Anticommutation bounds for Ising bonds with mixed axes on a centred octahedron

With Pauli matrices X, Y, Z on 7 sites, H is the sum of
XᵢXⱼ on i–j = 1–2, 1–5, 2–3, 2–7, 3–6, 4–5, 4–6, 5–7, 6–7
ZᵢZⱼ on i–j = 1–3, 1–4, 2–5, 2–6, 3–4, 5–6
2YᵢYⱼ on i–j = 1–7, 3–7, 4–7
Bound its lowest eigenvalue E₀.

Bounds, including those on the stars' eigenvalues, are rounded outwards (lower ones down, upper ones up). Percentages come from the printed bounds.

The 18 terms alone give E₀ ≥ −15×1 − 3×2 = −21. If strings P anticommute in pairs, (Σ cP)² = Σ c². Split H into such groups, and add up their minima:
  X₁X₂ + Z₁Z₄ + 2Y₁Y₇ ≥ −√6
  X₁X₅ + Z₂Z₅ ≥ −√2
  X₂X₃ + Z₂Z₆ ≥ −√2
  X₂X₇ ≥ −1
  X₃X₆ + Z₁Z₃ + 2Y₃Y₇ ≥ −√6
  X₄X₅ ≥ −1
  X₄X₆ + Z₃Z₄ + 2Y₄Y₇ ≥ −√6
  X₅X₇ ≥ −1
  X₆X₇ + Z₅Z₆ ≥ −√2
So E₀ ≥ −3×√6 − 3×√2 − 3×1 ≥ −14.592.

Halving some terms between two groups does better:
  X₁X₂ + 0.5Z₁Z₄ + Y₁Y₇ ≥ −1.5
  X₁X₅ + 0.5Z₁Z₃ + Y₁Y₇ ≥ −1.5
  X₂X₃ + 0.5Z₃Z₄ + Y₃Y₇ ≥ −1.5
  X₂X₇ + Z₂Z₅ ≥ −√2
  X₃X₆ + 0.5Z₁Z₃ + Y₃Y₇ ≥ −1.5
  X₄X₅ + 0.5Z₃Z₄ + Y₄Y₇ ≥ −1.5
  X₄X₆ + 0.5Z₁Z₄ + Y₄Y₇ ≥ −1.5
  X₅X₇ + Z₅Z₆ ≥ −√2
  X₆X₇ + Z₂Z₆ ≥ −√2
So E₀ ≥ −6×1.5 − 3×√2 ≥ −13.243.

Or split H into stars, each with half of each of one site's bonds. Their lowest eigenvalues are at least −1.733 for {1,3,4}, −1.803 for {2,5,6} and −3.355 for {7}, so E₀ ≥ −13.963.

From above, take a stabilizer state with X₁X₂ = X₁X₅ = X₂X₃ = X₂X₇ = X₃X₆ = X₄X₅ = −1. Then X₄X₆ = X₁X₂·X₁X₅·X₂X₃·X₃X₆·X₄X₅ = −1, X₅X₇ = X₁X₂·X₁X₅·X₂X₇ = −1 and X₆X₇ = X₂X₃·X₂X₇·X₃X₆ = −1. The other 9 terms average 0, as each anticommutes with one of these (Z₁Z₃ with X₁X₂, Z₁Z₄ with X₁X₂, Z₂Z₅ with X₁X₂, Z₂Z₆ with X₁X₂, Z₃Z₄ with X₂X₃, Z₅Z₆ with X₁X₅, Y₁Y₇ with X₁X₂, Y₃Y₇ with X₂X₃, …). So E₀ ≤ −9×1 = −9.

Diagonalization certifies −11.02029 ≤ E₀ ≤ −11.02028. Relative to that upper bound, the groups are 20% off, the stars 27% and the stabilizer state 18%. A moment bound minimizes ⟨H⟩ requiring only ⟨O†O⟩ ≥ 0, for O in the span of 1 and:
  the 21 single Paulis (12 moments after symmetry): E₀ ≥ −18.001, 63% off
  the 18 terms, knowing only which anticommute (Lovász): E₀ ≥ −13.243, 20% off
  the terms, with their true products (25 moments): E₀ ≥ −11.831, 7.4% off
  + all strings on a site or bond (94 moments): E₀ ≥ −11.179, 1.4% off
  + products of touching terms (115 moments, 0.2 s): E₀ ≥ −11.02029, <0.001% off
  + products of any two terms (188 moments, 0.6 s): E₀ ≥ −11.02029, <0.001% off

Uncertified means of each type of term:
term | Lovász | last relaxation | a ground state
XX | −0.680 | −0.770 | −0.770
ZZ | −0.520 | −0.186 | −0.186
YY | −0.667 | −0.496 | −0.496